Quantum bond vibrations in a C₂₈H₁₆²⁻ skeleton with seven six-membered rings

In a Su–Schrieffer–Heeger model without Coulomb terms, 30 π electrons in all, each of spin ½, move on 28 carbon atoms, bonded along 1–2–3–4–5–6–7–8–9–10–11–12–13–14–15–16–17–18–19–20–21–16, 1–28–27–4, 3–8, 6–17, 7–26–11, 15–26, 19–25–24–23–22–20. The one-electron matrix h has −t on each of the 34 bonds, and each t is the coordinate of its own untruncated oscillator, with the potential (t − 1)²/κ and the quantum ω. In units of an unstrained bond's hopping, κ = 0.5 and ω = 0.2. Enclose the ground energy E, counted from the free oscillators' zero-point energy.

Bounds are rounded outwards (lower ones down, upper ones up), and both terms of a bond's energy are rounded so as to lower it. The tables' gaps come from the printed numbers.

At t = 1, det(x + h) = (x − 1)²(x + 1)²(x²⁴ − 32x²² + 444x²⁰ − 3519x¹⁸ + 17665x¹⁶ − 58845x¹⁴ + 132432x¹² − 200913x¹⁰ + 201122x⁸ − 126996x⁶ + 46711x⁴ − 8726x² + 625). The occupied Hückel levels are −2.634, −2.324, −2.189, −1.895, −1.754, −1.460, −1.378, −1.255, −1.219, −1.000, −1.000, −0.809, −0.516, −0.437, 0.437, which before rounding give −38.865. A Lewis structure that doubles 1–28, 2–3, 4–27, 5–6, 7–26, 8–9, 10–11, 12–13, 14–15, 16–21, 17–18, 19–25, 20–22, at t = 1.5, gives E ≤ −13·2.5 = −32.5.

At any geometry the electrons' energy is at least −tr|X| + 2μ, with X = h − μ, and tr|X| ≤ tr(A + XA⁻¹X)/2 for every matrix A > 0. That is quadratic in the t's, so H lies above a set of softened harmonic oscillators. For μ = 0 and a diagonal A, each atom adds −A/2. A bond gains −ct², with c the mean of 1/A on its two atoms, and its ground energy is −c/(1 − κc) + (ω/2)(√(1 − κc) − 1).
A = 2.1, as in McClelland's bound, gives E ≥ −28·1.05 − 34(0.625 + 0.0128) = −51.0852. Better, take A = 1.9 on the 16 atoms with two bonds and 2.3 on the twelve atoms with three bonds:
nine bonds of type 2–2: c = 10/19, 1 − κc = 14/19, energy −0.7143 − 0.0142
14 bonds of type 2–3: c = 210/437, 1 − κc = 332/437, energy −0.6326 − 0.0129
eleven bonds of type 3–3: c = 10/23, 1 − κc = 18/23, energy −0.5556 − 0.0116
So E ≥ −(16·1.9 + 12·2.3)/2 − 9·0.7285 − 14·0.6455 − 11·0.5672 = −50.8327.

From above, relaxing the bonds to t = 1 + κp, with p the bond order, moves the levels to −3.34, −2.98, −2.81, −2.43, −2.28, −1.89, −1.79, −1.63, −1.59, −1.30, −1.26, −1.08, −0.72, −0.54, 0.54, at an elastic cost of 5.675. From the unrounded levels, that determinant gives E ≤ −44.528, and mixing in states with one phonon and one electron–hole pair gives E ≤ −44.707 (70 ms). The unrounded levels' HOMO–LUMO gap goes from 0.079 to 0.176. The tables give upper minus lower bound relative to the upper bound's gain over Hückel, here 5.842. The choice A = |X|, with μ at the Fermi level, makes the inequality exact at one geometry. At the relaxed one its diagonal is 1.74, 1.72, 2.01, 2.07, 1.58, 2.00, 1.99, 1.99, 1.72, 1.67, 2.06, 1.65, 1.79, 1.68, 2.00, 2.01, 2.01, 1.64, 2.06, 2.05, 1.64, 1.70, 1.76, 1.76, 1.70, 2.00, 1.68, 1.78. The first two rows are worked above, and the last bound is a separate certificate with a full matrix A.
A | E ≥ | gap
a number | −51.0852 | 109%
by number of bonds | −50.8327 | 105%
|X| with every t ≈ 1.29 | no bound: the oscillators are unstable | undefined
|X| at the relaxed geometry | no bound: the oscillators are unstable | undefined
optimized (80 ms) | −45.514 | 14%

The optimized A leaves frequencies of 0.64 to 0.87 times ω. Against the determinant it loses 0.986, 19% of that in the potential's minimum and 81% in zero-point energy, while the phonon admixture gains 0.179. Uncertified:
bonds | Hückel p | relaxed t | mean t in the lower bound
1–2 | 0.61 | 1.30 | 1.33
1–28 | 0.66 | 1.33 | 1.31
2–3 | 0.64 | 1.33 | 1.30
3–4 | 0.52 | 1.26 | 1.25
3–8 | 0.41 | 1.19 | 1.22
4–5 | 0.56 | 1.29 | 1.28
4–27 | 0.55 | 1.27 | 1.27
5–6 | 0.51 | 1.25 | 1.29
6–7 | 0.56 | 1.29 | 1.25
6–17 | 0.48 | 1.24 | 1.23
7–8 | 0.49 | 1.24 | 1.26
7–26 | 0.50 | 1.25 | 1.26
8–9 | 0.64 | 1.33 | 1.29
9–10 | 0.62 | 1.31 | 1.34
10–11 | 0.56 | 1.28 | 1.26
11–12 | 0.53 | 1.27 | 1.27
11–26 | 0.53 | 1.26 | 1.26
12–13 | 0.64 | 1.32 | 1.32
13–14 | 0.69 | 1.34 | 1.33
14–15 | 0.52 | 1.26 | 1.28
15–16 | 0.48 | 1.23 | 1.23
15–26 | 0.55 | 1.28 | 1.26
16–17 | 0.46 | 1.23 | 1.24
16–21 | 0.62 | 1.32 | 1.30
17–18 | 0.63 | 1.32 | 1.30
18–19 | 0.59 | 1.30 | 1.28
19–20 | 0.48 | 1.24 | 1.24
19–25, 20–22 | 0.54 | 1.26 | 1.27
20–21 | 0.60 | 1.30 | 1.28
22–23, 24–25 | 0.73 | 1.38 | 1.34
23–24 | 0.58 | 1.28 | 1.30
27–28 | 0.66 | 1.34 | 1.34

one change | range of relaxed t | E ≥, relaxed A | E ≥, optimized A | E ≤ | gap
ω = 0.03 | as above | unstable | −44.735 | −44.560 | 3.1%
ω = 0.3 | as above | unstable | −45.899 | −44.779 | 19%
ω = 0.5 | as above | unstable | −46.603 | −44.903 | 28%
ω = 1 | as above | unstable | −48.170 | −45.142 | 48%
κ = 0.1 | 1.04 to 1.07 | −40.391 | −40.274 | −40.041 | 20%
κ = 0.2 | 1.08 to 1.15 | −41.888 | −41.612 | −41.212 | 17%
κ = 0.3 | 1.12 to 1.22 | −43.405 | −42.927 | −42.379 | 16%
κ = 1.2 | 1.40 to 1.96 | unstable | −54.380 | −52.817 | 11%
κ = 1.5 | 1.48 to 2.23 | unstable | −58.148 | −56.289 | 11%